Building a superpotential for a sum of two powers in two dimensions, one function at a time

In the continuum in two dimensions, H = −∇² + V(r) (ħ = 1, mass ½), with V(r) = r^(3/2) − 0.2/r. Bound the lowest level E with m = 0 and with |m| = 1 by factorizing H. Errors are relative to the kinetic energy.

Bounds are rounded outwards (lower ones down, upper ones up). Errors come from the printed numbers, unless stated otherwise.

For m = 0 and any φ(r), let A = d/dr − 1/(2r) + φ. On reduced radial functions H = A†A + L, where L = V + φ′ + φ/r − φ², so E ≥ inf L (Barta), as A†A ≥ 0. If the solution of Au = 0 has a finite norm and energy, it gives the upper bound ⟨L⟩. Maximizing inf L is a convex problem. Of 33 candidate terms, each step adds the one that does best and can be rounded and proved in interval arithmetic, with near ties going to the shorter formula. A few of the others, picked by rank, are compared with it, using unrounded and uncertified optima. The tables give each step's bounds, L at a few radii, and the time to round and prove the lower bound. Errors are measured from the middle of the node count's interval.

1. Alone, √(0.2 + r) leaves an error of 35%. Using a constant instead would make it 2.3 times as large, and using 1/(2 + r) instead would make it 3.2 times as large. With φ = 0.8√(0.2 + r), L = −0.2/r − 0.128 − 0.64r + r^(3/2) + 0.8√(0.2 + r)/r + 0.4/√(0.2 + r) ≥ 1.224, tightest at r ≈ 0.77. Here u = √r exp(−8(0.2 + r)^(3/2)/15).
2. Adding r e^(−2r) removes 68% of the error. That gain would be 92% as large with r/√(0.04 + r²), 66% with 1/(2 + r) and under 1% with 1/√r. With φ = 1.04√(0.2 + r) − 1.2r e^(−2r), L = −0.2/r − 0.21632 − 1.0816r + r^(3/2) + 1.04√(0.2 + r)/r + 0.52/√(0.2 + r) + 2.496r√(0.2 + r)e^(−2r) − 2.4e^(−2r) + 2.4r e^(−2r) − 1.44r²e^(−4r) ≥ 1.443, tightest at r ≈ 0.40 and 1.3. Here u = √r exp(−52(0.2 + r)^(3/2)/75 − 0.3e^(−2r) − 0.6r e^(−2r)).
3. Adding r^(3/4) removes 72% of the error. That gain would be 84% as large with a constant, 53% with √r and under 1% with 1/√r. With φ = 0.45√(0.2 + r) − 0.54r e^(−2r) + 0.53r^(3/4), L = −0.2/r + 0.9275/r^(1/4) − 0.0405 − 0.2025r + 0.7191r^(3/2) + 0.45√(0.2 + r)/r − 0.477r^(3/4) √(0.2 + r) + 0.225/√(0.2 + r) + 0.486r√(0.2 + r)e^(−2r) − 1.08e^(−2r) + 1.08r e^(−2r) + 0.5724r^(7/4) e^(−2r) − 0.2916r²e^(−4r) ≥ 1.517, tightest at r ≈ 0.31 and 1.2.
4. Adding 1/(0.2 + r) removes 60% of the error. That gain would be 91% as large with √r. With φ = −0.07√(0.2 + r) − 0.05r e^(−2r) + r^(3/4) + 0.0467/(0.2 + r), φ′ = −0.035/√(0.2 + r) + 0.05(2r − 1)e^(−2r) + 0.75/r^(1/4) − 1.1675/(1 + 5r)² and L ≥ 1.534, tightest at r ≈ 0.20 and 1.1.
5. Adding r e^(−0.25r²) removes 59% of the error. That gain would be 114% as large with r e^(−r) (which couldn't be rounded and proved). The term √(0.2 + r) drops out. With φ = −0.118r e^(−2r) + 0.969r^(3/4) + 0.04/(0.2 + r) − 0.0356r e^(−0.25r²), φ′ = 0.118(2r − 1)e^(−2r) + 0.72675/r^(1/4) − 1/(1 + 5r)² + 0.0178(r² − 2)e^(−0.25r²) and L ≥ 1.5406, tightest at r ≈ 0.28 and 1.1.

A validated node count gives 1.5451933 < E < 1.5451934, with a kinetic energy near 0.916.
step | lower | error | upper | error | L(0.07) | L(0.4) | L(0.85) | L(1.5) | L(3) | time
1 | 1.224 | 35% | 1.596 | 5.5% | 3.697 | 1.435 | 1.231 | 1.618 | 3.782 | 10 ms
2 | 1.443 | 11% | 1.5509 | 0.62% | 3.723 | 1.443 | 1.471 | 1.463 | 2.624 | 40 ms
3 | 1.517 | 3.1% | 1.54611 | 0.10% | 1.790 | 1.522 | 1.530 | 1.533 | 2.197 | 90 ms
4 | 1.534 | 1.2% | 1.545251 | 0.0063% | 1.653 | 1.543 | 1.537 | 1.543 | 1.696 | 0.1 s
5 | 1.5406 | 0.50% | 1.545207 | 0.0015% | 1.6909 | 1.5420 | 1.5414 | 1.5421 | 1.5482 | 0.2 s

Refitting without one term multiplies the final unrounded error by 6.9 (r e^(−2r)), 62 (r^(3/4)), ∞ (1/(0.2 + r)) and 2.7 (r e^(−0.25r²)).

For |m| = 1, L = V + φ′ + 3φ/r − φ².

1. Alone, √(0.5 + r) leaves an error of 26%. Using a constant instead would make it 1.8 times as large, and using 1/(5 + r) instead would make it 2.3 times as large. With φ = 0.8√(0.5 + r), L = −0.2/r − 0.32 − 0.64r + r^(3/2) + 2.4√(0.5 + r)/r + 0.4/√(0.5 + r) ≥ 2.94, tightest at r ≈ 1.4. Here u = r^(3/2) exp(−8(0.5 + r)^(3/2)/15).
2. Adding r/√(25 + r²) removes 97% of the error. That gain would be 88% as large with r/(25 + r²). With φ = 0.13√(0.5 + r) + 3.485r/√(25 + r²), L = −0.2/r − 0.00845 − 0.0169r + r^(3/2) + 0.39√(0.5 + r)/r + 0.065/√(0.5 + r) − 0.9061r√(0.5 + r)/√(25 + r²) + 13.94/√(25 + r²) − 12.145225r²/(25 + r²) − 3.485r²/(25 + r²)^(3/2) ≥ 3.325, tightest at r ≈ 0.76 and 1.8. Here u = r^(3/2) exp(−13(0.5 + r)^(3/2)/150 − 3.485√(25 + r²)).
3. Adding r e^(−0.04r²) removes 47% of the error. That gain would be 80% as large with r/(25 + r²). With φ = 0.15√(0.5 + r) + 4.2r/√(25 + r²) − 0.1662r e^(−0.04r²), φ′ = 0.075/√(0.5 + r) + 105/(25 + r²)^(3/2) + 0.006648(2r² − 25)e^(−0.04r²) and L ≥ 3.3307, tightest at r ≈ 0.96 and 2.1.

A validated node count gives 3.3370298 < E < 3.3370299, with a kinetic energy near 1.54.
step | lower | error | upper | error | L(0.4) | L(0.92) | L(1.5) | L(2.1) | L(3) | time
1 | 2.94 | 26% | 3.418 | 5.3% | 5.29 | 3.20 | 2.97 | 3.37 | 4.60 | 10 ms
2 | 3.325 | 0.78% | 3.33747 | 0.029% | 3.360 | 3.327 | 3.328 | 3.331 | 3.494 | 50 ms
3 | 3.3307 | 0.41% | 3.337078 | 0.0031% | 3.4158 | 3.3309 | 3.3339 | 3.3309 | 3.3770 | 80 ms

At step 3 the dual optimum (uncertified), the lowest-energy distribution that these terms can't rule out, puts probabilities 0.556 and 0.444 at r ≈ 0.967 and 2.17. Its ⟨r⟩ ≈ 1.50 and ⟨V⟩ ≈ 1.79 compare with the true 1.51 and 1.79.

These factorizations alone put the excitation energy between 1.785 and 1.797.